Glauber dynamics of the Ising model with mixed couplings in a field on the checkerboard lattice

Every site of the checkerboard lattice (each site has 4 axial bonds and 2 diagonal bonds) has a spin + or −. A configuration's weight has a factor 5/4 per axial bond with equal spins, 3/4 per diagonal bond with equal spins and 5 per +. At rate 1 each site is redrawn given the rest. Bound the generator's least nonzero decay rate Δ, for all large periodic systems whose sides are multiples of 6 cells.

All bounds and ranges are rounded outwards (lower limits down, upper ones up). The percentage width comes from the printed bounds.

Dobrushin's bound. A one-site difference between two coupled copies heals at rate 1. It spreads to a neighbour no faster than its influence, the total variation by which it changes that neighbour's law. So Δ ≥ 1 − Σ influence. Throughout, outside neighbours are treated as independent, even if shared or adjacent, which only adds cases. A site's law, as one neighbour (the partner) changes, with one row for each value of its odds:
other neighbours | odds +:− without the partner | P(+) if the partner is +, − | influence (decimals rounded up)
axial bond (largest only):
axial +++, diagonal ++ | 5625:1024 | 28125/32221, 1125/1381 | 0.0583
axial ++−, diagonal ++ | 225:64 | 1125/1381, 45/61 | 0.0770
axial ++−, diagonal +− | 25:4 | 125/141, 5/6 | 5/94
axial +−−, diagonal ++ | 9:4 | 45/61, 9/14 | 81/854
axial +−−, diagonal +− | 4:1 | 5/6, 16/21 | 1/14
axial −−−, diagonal ++ | 36:25 | 9/14, 144/269 | 405/3766
axial −−−, diagonal +− | 64:25 | 16/21, 256/381 | 80/889
axial −−−, diagonal −− | 1024:225 | 256/301, 4096/5221 | 0.0660
diagonal bond (largest only):
axial ++++, diagonal + | 9375:1024 | 28125/32221, 3125/3381 | 0.0515
axial +++−, diagonal + | 375:64 | 1125/1381, 125/141 | 0.0719
axial ++−−, diagonal + | 15:4 | 45/61, 5/6 | 35/366
axial ++−−, diagonal − | 20:3 | 5/6, 80/89 | 35/534
axial +−−−, diagonal + | 12:5 | 9/14, 16/21 | 5/42
axial +−−−, diagonal − | 64:15 | 16/21, 256/301 | 80/903
axial −−−−, diagonal + | 192:125 | 144/269, 256/381 | 0.1367
axial −−−−, diagonal − | 1024:375 | 256/381, 4096/5221 | 0.1127
With the largest influences rounded up, 1 − (4·0.1076 + 2·0.1367) gives Δ ≥ 0.2962.

Pairs. Minus the generator is a sum H of projectors hₓ = 1 − (conditional average over site x), which commute unless adjacent, so H² ≥ H + Σ{h,h′} over bonds. Also {h,h′} ≥ −c(h + h′), with c the two sites' maximal correlation given the rest. The largest distinct values:
bond | their odds without each other | joint weights | c²
axial | 36:25, 36:25 | [[1296,720], [720,625]] | 291600²/(2016·1345·2016·1345) = 0.01157
diagonal | 192:125, 192:125 | [[36864,32000], [32000,15625]] | 0.01866
So the largest c on each bond equals the largest influence, and this gains nothing on Dobrushin.

The coefficient of h may depend on the other sites, which h leaves alone. An exact check shows {h,h′} + ah + a′h′ ≥ 0 with these a, listed by the site's odds without its partner, for partner +, −:
diagonal bond: 9375:1024 → 0.05, 0.14; 3125:192 → 0.03, 0.1; 375:64 → 0.06, 0.18; 1024:375 → 0.08, 0.22; 125:12 → 0.05, 0.13; 192:125 → 0.09, 0.23; 15:4 → 0.08, 0.21; 20:3 → 0.06, 0.17; 64:15 → 0.07, 0.2; 12:5 → 0.08, 0.23
axial bond: 5625:1024 → 0.09, −0.01; 625:64 → 0.07, −0.02; 1024:225 → 0.09, 0; 625:36 → 0.06, −0.03; 225:64 → 0.11, 0; 25:4 → 0.08, −0.01; 100:9 → 0.07, −0.03; 64:9 → 0.08, −0.02; 36:25 → 0.21, 0.07; 64:25 → 0.13, 0.03; 9:4 → 0.15, 0.02; 4:1 → 0.1, 0
Over its bonds, a site's a add up, for example, to 2·0.05 + 4·0.09 = 0.46 amid axial ++++, diagonal ++; 2·0.06 − 0.01 + 3·0.11 = 0.44 amid axial +++−, diagonal ++; 0.14 + 0.03 + 4·0.07 = 0.45 amid axial ++++, diagonal +−; 0.18 + 0.05 − 0.02 + 3·0.08 = 0.45 amid axial +++−, diagonal +−; 2·0.08 + 2·0 + 2·0.15 = 0.46 amid axial ++−−, diagonal ++; 0.21 + 0.06 − 2·0.01 + 2·0.1 = 0.45 amid axial ++−−, diagonal +−; 2·0.08 + 0.21 + 3·0.02 = 0.43 amid axial +−−−, diagonal ++. The largest possible sum is 0.46, so Δ ≥ 0.54.

Clusters. A semidefinite program shares the products in H² among the bonds and the connected sets of k sites, so that each set's Σb{h,h′} + Σah is ≥ 0 for every boundary. Then Δ ≥ 1 − Σa, summed over the sets that contain a site.
k | shapes | boundary cases | Δ ≥ (each a constant) | Δ ≥ (each a depends on the neighbours) | unknowns in the latter | seconds
2 | 2 | 133 | 0.2966 | 0.584 | 44 | 0.08
3 | 4 | 2394 | 0.668 | 0.787 | 274 | 6
Without the positive products of non-neighbours, k = 3 gives 0.787.

Upper bound. Δ ≤ ⟨H²⟩/⟨H⟩ for any test function. Take Σεₓuₓ, with u = 1, −1 on +, − and ε having phases in multiples of π/3 whose differences have mean cosine 0 on axial bonds and −1 on diagonal bonds (averaging over the pattern's symmetric images gives every such bond that mean). With dₓ = hₓuₓ, the ratio is 1 + 2Σ_bonds Re(ε*ε′)⟨dd′⟩/Σ_sites |ε|²⟨d²⟩. Each average lies between its extremes over all boundary conditions of a surrounding patch:
patch | ⟨d²⟩ | ⟨dd′⟩ axial | ⟨dd′⟩ diagonal | Δ ≤
10 sites (0.02 s) | 0.414 to 0.546 | −0.0337 to −0.0233 | 0.023 to 0.0415 | 0.916
14 sites (0.04 s) | 0.434 to 0.53 | −0.0315 to −0.0246 | 0.0233 to 0.0348 | 0.913
20 sites (0.6 s) | 0.46 to 0.504 | −0.0305 to −0.0253 | 0.0259 to 0.033 | 0.898
Per cell, the last is 1 + (−4·0.0259)/(2·0.504). So 0.787 ≤ Δ ≤ 0.898, a width of 12% of the upper bound.